Random springs in a harmonic trellis lattice: the zero-point energy

Atoms of mass 1 on the infinite trellis lattice (the 3.3.3.4.4 tiling, of ladders joined by zigzag bonds) have one displacement x each. A site has 2 leg bonds, 1 rung bond and 2 zigzag bonds. A bond costs ½K(x_i − x_j)², with K = 4 (leg), 1 (rung) and 4 (zigzag), and each site has a tether 4x². Independently, with probability 1/2, each zigzag bond has its stiffness multiplied by 9.
Bound the quantum ground-state energy per atom, e, with ħ = 1.

Bounds and ranges, including those in percent, are rounded outwards (lower ends down, upper ends up). Gaps and other percentages come from the printed bounds.

Let ξ = 1 or 9 be the factor on a zigzag bond's stiffness, so that ξ_k = ⟨ξᵏ⟩ = 5, 41, 365, 3281. With D the force-constant matrix in mass-weighted coordinates, e = ½ tr √D per atom. This is 2.459797 to 2.459798 if every ξ = 1, and 4.445046 to 4.445047 if every ξ = 9. It is jointly concave in the ξ's and, as a trace norm, jointly convex in their square roots. By Jensen's inequality, the uniform crystal with ξ = 5 gives e ≤ 3.611, and that with ξ = 4 = ⟨√ξ⟩² gives e ≥ 3.366. Raising one ξ lowers D^(−1/2), and with it the slope of e in any other, so e is also concave in the probability. Two pure domains thus give e ≥ 1/2 × 2.459797 + 1/2 × 4.445046 ≥ 3.452.

At most μ₀ = 1 mode per atom can have ω > 0. The moments μ_k = tr Dᵏ per atom are sums over closed walks on the springs. Staying on one has the weight K(1/m_i + 1/m_j), and stepping to another at the same atom ±K/m (a tether is a spring with one end fixed). Using one zigzag bond j times brings a factor ξ_j:
μ₁ = 17 + 8ξ₁ = 57
μ₂ = 322 + 272ξ₁ + 64ξ₂ + 32ξ₁² = 5106
μ₃ = 6596 + 7728ξ₁ + 3264ξ₂ + 1248ξ₁² + 512ξ₃ + 768ξ₁ξ₂ = 554580
μ₄ = 142472 + 211072ξ₁ + 119424ξ₂ + 39872ξ₁² + 34816ξ₃ + 44032ξ₁ξ₂ − 4096ξ₁³ + 4096ξ₄ + 8192ξ₁ξ₃ + 4608ξ₂² + 1024ξ₁²ξ₂ = 65498440

Now 2e sums ω over the modes, and μ_k sums ω²ᵏ. By Hölder's inequality, e ≤ ½√(μ₀μ₁) ≤ 3.7750 and e ≥ ½√(μ₁³/μ₂) ≥ 3.0112. Polynomials that are nonnegative for ω ≥ 0 and have no odd power beyond ω, summed over the modes, do better:
(ω − 5)²(ω − 11)²(ω² + 32ω + 311) = ω⁶ − 347ω⁴ + 60531ω² − 450560ω + 940775 ≥ 0, so 901120e ≤ 940775μ₀ + 60531μ₁ − 347μ₂ + μ₃, or e ≤ 3.5222.
ω(ω − 6)²(ω − 11)²(355ω³ + 12070ω² + 145099ω + 648516) = 355ω⁸ − 115826ω⁶ + 13498435ω⁴ − 823218660ω² + 2824935696ω ≥ 0, so 5649871392e ≥ 823218660μ₁ − 13498435μ₂ + 115826μ₃ − 355μ₄, or e ≥ 3.3599.

Such polynomials with n double roots need the moments up to μ_2n, and the best roots are Gauss nodes. The moments are exact, from an expansion in the fluctuations of ξ with the listed number of terms.
n | μ_2n/μ_(2n−1) | terms | e ≥ | e ≤ | gap/upper bound | seconds from n − 1 to n
2 | 118 | 51 | 3.362 | 3.522 | 4.5% | 0.001
3 | 127 | 226 | 3.454 | 3.499 | 1.3% | 0.002
4 | 133 | 939 | 3.4763 | 3.4937 | 0.50% | 0.004
5 | 136 | 3782 | 3.4863 | 3.4924 | 0.17% | 0.01
6 | 138 | 14876 | 3.49037 | 3.49202 | 0.047% | 0.04
8 | 141 | 220886 | 3.491701 | 3.491918 | 0.0062% | 0.9
10 | 142 | 3174976 | 3.491879 | 3.491909 | 0.00086% | 28
In all, 3.491879 ≤ e ≤ 3.491909.

The random mixture lies 1.142% to 1.144% above two pure domains. At other probabilities, with n = 9:
probability | μ₁ | μ₂ | e ≥ | e ≤ | excess over domains
0.1 | 31.4 | 1491.28 | 2.672207 | 2.672244 | 0.522% to 0.524%
0.25 | 41 | 2770 | 2.985259 | 2.985316 | 0.986% to 0.989%
0.75 | 73 | 7698 | 3.978775 | 3.978867 | 0.760% to 0.764%
0.9 | 82.6 | 9376.08 | 4.261080 | 4.261164 | 0.342% to 0.345%